Thermal correlation of the spin-½ Kitaev–Heisenberg model on the square–octagon lattice at T = 40

The infinite square–octagon lattice has sites A, B, C and D in each cell (x,y). With a bare letter meaning cell 0, the bonds of type 1 are the translates of A–B and C–D; those of type 2 are the translates of A–C and B–D; those of type 3 are the translates of A–D(0,−1) and B–C(−1,0). Each site has Pauli matrices X, Y, Z, and H is the sum of 5 XᵢXⱼ + YᵢYⱼ + ZᵢZⱼ over bonds of type 1, XᵢXⱼ + 5 YᵢYⱼ + ZᵢZⱼ over bonds of type 2 and XᵢXⱼ + YᵢYⱼ + 5 ZᵢZⱼ over bonds of type 3. Bound ⟨X₁X₂⟩, where spin 1 is on A and spin 2 is on B, in any equilibrium state at temperature T = 40 that has all of H's symmetries.

Bounds are rounded outwards (lower ones down, upper ones up), unless marked "about". Gaps come from the printed numbers.

In equilibrium no local operator a can lower the free energy, which gives the energy–entropy balance ⟨a†[H,a]⟩/T ≥ ⟨a†a⟩ ln(⟨a†a⟩/⟨aa†⟩). The right side is convex, and so at least its tangent (1 + t)⟨a†a⟩ − c⟨aa†⟩ whenever c ≥ eᵗ.

Number the nearby sites 3 = C, 4 = D(0,−1), 5 = D, 6 = C(−1,0). Then [H, X₁] = −2iZ₁Y₂ + 2iY₁Z₂ − 10iZ₁Y₃ + 2iY₁Z₃ − 2iZ₁Y₄ + 10iY₁Z₄ and [H, Z₁] = −10iY₁X₂ + 2iX₁Y₂ − 2iY₁X₃ + 10iX₁Y₃ − 2iY₁X₄ + 2iX₁Y₄, and so on. Symmetry, with complex conjugation, reduces the averages needed below to m₁ = ⟨X₁X₂⟩, m₂ = ⟨Y₁Y₂⟩, m₃ = ⟨Z₁Z₂⟩, m₄ = ⟨X₁X₄⟩, m₅ = ⟨Z₁Z₄⟩, m₆ = ⟨X₂X₃⟩, m₇ = ⟨Y₂Y₄⟩, m₈ = ⟨Z₂Z₃⟩, m₉ = ⟨Z₂Z₄⟩ and m₁₀ = ⟨X₂X₄⟩. Each inequality is scaled to whole numbers.

For a lower bound:
a = Z₂ − iX₁Y₂ − iY₁X₂ + Z₁ has ⟨a†a⟩ = 4 − 4m₁ + 4m₂ + 4m₃, ⟨aa†⟩ = 4 + 4m₁ − 4m₂ + 4m₃ and ⟨a†[H,a]⟩ = 32 − 72m₁ + 24m₂ + 24m₃ − 16m₄ − 40m₅ − 32m₆ − 8m₇ − 8m₈ − 40m₉ + 8m₁₀, and with t = 1/2, c = 5/3 gives 22 + 163m₁ − 181m₂ + 19m₃ − 6m₄ − 15m₅ − 12m₆ − 3m₇ − 3m₈ − 15m₉ + 3m₁₀ ≥ 0.
a = −iY₂ + X₁Z₂ + iY₁ − Z₁X₂ has ⟨a†a⟩ = 4 − 4m₁ − 4m₂ − 4m₃, ⟨aa†⟩ = 4 + 4m₁ − 4m₂ + 4m₃ and ⟨a†[H,a]⟩ = 48 − 88m₁ − 56m₂ − 56m₃ − 16m₄ − 40m₅ + 48m₆ + 8m₇ + 8m₈ + 40m₉ + 8m₁₀, and with t = 1, c = 11/4 gives 21 + 84m₁ − 22m₂ + 88m₃ − 2m₄ − 5m₅ + 6m₆ + m₇ + m₈ + 5m₉ + m₁₀ ≥ 0.
a = Z₂ − iX₁Y₂ + iY₁X₂ − Z₁ has ⟨a†a⟩ = 4 − 4m₁ − 4m₂ − 4m₃, ⟨aa†⟩ = 4 + 4m₁ + 4m₂ − 4m₃ and ⟨a†[H,a]⟩ = 48 − 88m₁ − 56m₂ − 56m₃ − 16m₄ − 40m₅ + 48m₆ + 8m₇ + 8m₈ + 40m₉ + 8m₁₀, and with t = 1, c = 11/4 gives 21 + 84m₁ + 88m₂ − 22m₃ − 2m₄ − 5m₅ + 6m₆ + m₇ + m₈ + 5m₉ + m₁₀ ≥ 0.
Added with weights 6, 2, 13, these make 447 + 2238m₁ + 14m₂ + 4m₃ − 66m₄ − 165m₅ + 18m₆ − 3m₇ − 3m₈ − 15m₉ + 33m₁₀ ≥ 0. As no m exceeds 1 in size, m₁ ≥ −128/373, about −0.343.

For an upper bound:
a = −iY₂ − X₁Z₂ + iY₁ + Z₁X₂ has ⟨a†a⟩ = 4 + 4m₁ − 4m₂ + 4m₃, ⟨aa†⟩ = 4 − 4m₁ − 4m₂ − 4m₃ and ⟨a†[H,a]⟩ = −48 − 88m₁ + 40m₂ − 56m₃ − 16m₄ − 40m₅ + 32m₆ + 8m₇ − 8m₈ − 40m₉ − 8m₁₀, and with t = 0, c = 1 gives −6 − 51m₁ + 5m₂ − 47m₃ − 2m₄ − 5m₅ + 4m₆ + m₇ − m₈ − 5m₉ − m₁₀ ≥ 0.
a = −iY₂ − X₁Z₂ − iY₁ − Z₁X₂ has ⟨a†a⟩ = 4 + 4m₁ + 4m₂ − 4m₃, ⟨aa†⟩ = 4 − 4m₁ + 4m₂ + 4m₃ and ⟨a†[H,a]⟩ = −32 − 72m₁ − 40m₂ + 24m₃ − 16m₄ − 40m₅ − 48m₆ − 8m₇ + 8m₈ + 40m₉ − 8m₁₀, and with t = 1/4, c = 9/7 gives −23 − 418m₁ − 30m₂ + 376m₃ − 14m₄ − 35m₅ − 42m₆ − 7m₇ + 7m₈ + 35m₉ − 7m₁₀ ≥ 0.
Added with weights 8, 1, these make −71 − 826m₁ + 10m₂ − 30m₄ − 75m₅ − 10m₆ + m₇ − m₈ − 5m₉ − 15m₁₀ ≥ 0. As no m exceeds 1 in size, m₁ ≤ 38/413, about 0.092.

Imposing this for every a on k connected sites, at 12 equally spaced t up to ±0.55, with stationarity and positive density matrices on k + 1 sites, is a semidefinite program. Gaps are relative to the size of a 14-site cluster's uncertified −0.12.
k | shapes of k sites | unknown averages | m₁ ≥ | m₁ ≤ | gap | time
1 | 1 | 5 | −1.000 | 0.403 | 1169% | 0.1 s
2 | 2 | 10 | −0.182 | −0.081 | 84% | 0.3 s
3 | 2 | 102 | −0.150 | −0.097 | 44% | 2 s

At k = 3, the range is [−0.708, 0.708] without the balance inequalities, [−0.212, −0.096] with only the negative t, [−0.150, −0.086] with only the positive t, and [−0.151, −0.096] with four t up to ±0.45. Leaving out stationarity changes neither end by as much as 0.001. At other temperatures, with the t spaced to suit, it is [−0.034, −0.029] at T = 160, [−0.070, −0.055] at T = 80, [−0.329, −0.146] at T = 20 and [−0.560, −0.169] at T = 10.